Lower bounds from spin-reflection positivity for a pentagonal prism in the attractive Hubbard model

The 10 sites have one orbital each, and the 15 bonds are 1–2–3–4–5, 6–7–8–9–10, 1–5, 1–6, 2–7, 3–8, 4–9, 5–10 and 6–10. The Hamiltonian is H = −t Σ hᵢⱼ + U Σ nᵢ↑nᵢ↓, where hᵢⱼ = Σσ (c†ᵢσ cⱼσ + h.c.) hops along a bond. Here t = 1 and U = −2, so energies are in units of t.

E(N) is the lowest energy of this finite lattice model with N electrons. We certify E(8) and its even neighbours.

Bounds are rounded outwards (lower ones down, upper ones up), unless marked ≈. Differences and percentages come from the printed numbers, and errors marked < are rounded up.

Every multiplet of 8 electrons has a state with four of each spin. Its amplitudes form a 210×210 matrix W, indexed by the up and down occupations a and b. H acts as L(W) = TW + WT + D∘W, where T is the one-body operator for four spinless fermions, ∘ multiplies entries and D(a, b) = −2a·b. So D is minus a Gram matrix.

Replacing a Hermitian W by |W| can't raise that term and changes no other, so some lowest state has W₀ ⪰ 0 (Lieb). If W ≻ 0 and L(W) ⪰ eW, then E(8) tr(W₀W) = tr(W₀L(W)) ≥ e tr(W₀W). This matrix form of Barta's bound needs only 210×210 factorizations for 44,100 amplitudes. The one-electron levels are −3, −1.618 (twice), −1, 0.382 (twice), 0.618 (twice) and 2.618 (twice). W = 1 has L(W) = 2T − 8, so the lowest four give e ≈ 2×(−7.236) − 8 = −22.472. The best determinant found gives −17.67213 and a converged Lanczos vector −18.20872. Errors below are measured from the latter, as shares of the correlation energy between the two, 0.53659.

The matrix exp(−βT) is a number-projected BCS state, and multiplying its entries by exp(−gD), a Gutzwiller factor, keeps it positive. With tr W² = 1 and δ = 10⁻⁷ added to the diagonal, the largest e and the Rayleigh quotient bracket E(8) (a dash is below −100):

β | g = 0 | g = 0.05 | g = 0.1 | g = 0.2 | g = 0.3
0.3 | [−19.8, −14.8] | [−20.0, −14.5] | [−20.1, −14.1] | [−20.4, −13.2] | [−20.7, −12.5]
0.5 | [−18.98, −16.5] | [−19.11, −16.3] | [−19.3, −16.0] | [−19.6, −15.3] | [−20.0, −14.4]
0.7 | [−47, −17.33] | [−19.3, −17.25] | [−18.81, −17.0] | [−19.13, −16.5] | [−19.5, −15.7]
1.5 | [–, −17.84] | [−46, −18.03] | [−23.3, −18.131] | [−18.86, −18.04] | [−19.07, −17.61]
3 | [–, −17.69] | [−63, −17.93] | [−36, −18.08] | [−35, −18.127] | [−36, −17.84]
10 | [–, −17.67] | [–, −17.91] | [–, −18.06] | [–, −18.117] | [–, −17.85]

The best lower bound here, at β = 0.7 and g = 0.1, errs by 112%, and the best upper bound, at β = 1.5 and g = 0.1, by 14%. The latter state's own lower bound is worse than that of W = 1. Lanczos vectors grown from W = 1 needn't be positive, so δ is tuned for their lower bounds.

steps | least eigenvalue of W | δ | E(8) ≥ | error | E(8) ≤ | error
4 | −0.02 | 0.03 | −19.39 | 220% | −16.339 | 348%
8 | −0.01 | 0.1 | −18.75 | 101% | −18.141 | 13%
12 | −4×10⁻⁴ | 0.03 | −18.72 | 95% | −18.20819 | 0.099%
16 | 4×10⁻⁶ | 0.001 | −18.32 | 21% | −18.20872 | <0.002%

After 48 Lanczos steps, W's eigenvalues begin 0.941, 0.149, 0.149, 0.119 and 0.119. With δ = 10⁻⁷ it proves −18.20874 ≤ E(8) ≤ −18.20872, in 0.08 s. Other sectors go the same way.

N | size of W | free electrons | E(N) ≥ | E(N) ≤ | E(N) − E(N − 2)
2 | 10 | −6.000 | −6.2950 | −6.2949 | –
4 | 45 | −9.236 | −10.6063 | −10.6062 | [−4.3114, −4.3112]
6 | 120 | −12.472 | −14.7682 | −14.7681 | [−4.1620, −4.1618]
8 | 210 | −14.472 | −18.2088 | −18.2087 | [−3.4407, −3.4405]
10 | 252 | −13.708 | −19.7546 | −19.7545 | [−1.5459, −1.5457]
12 | 210 | −12.944 | −21.1650 | −21.1649 | [−1.4105, −1.4103]

So at N = 8 the next pair costs 1.8946 to 1.8950 more than the last, against 2.764 for free electrons.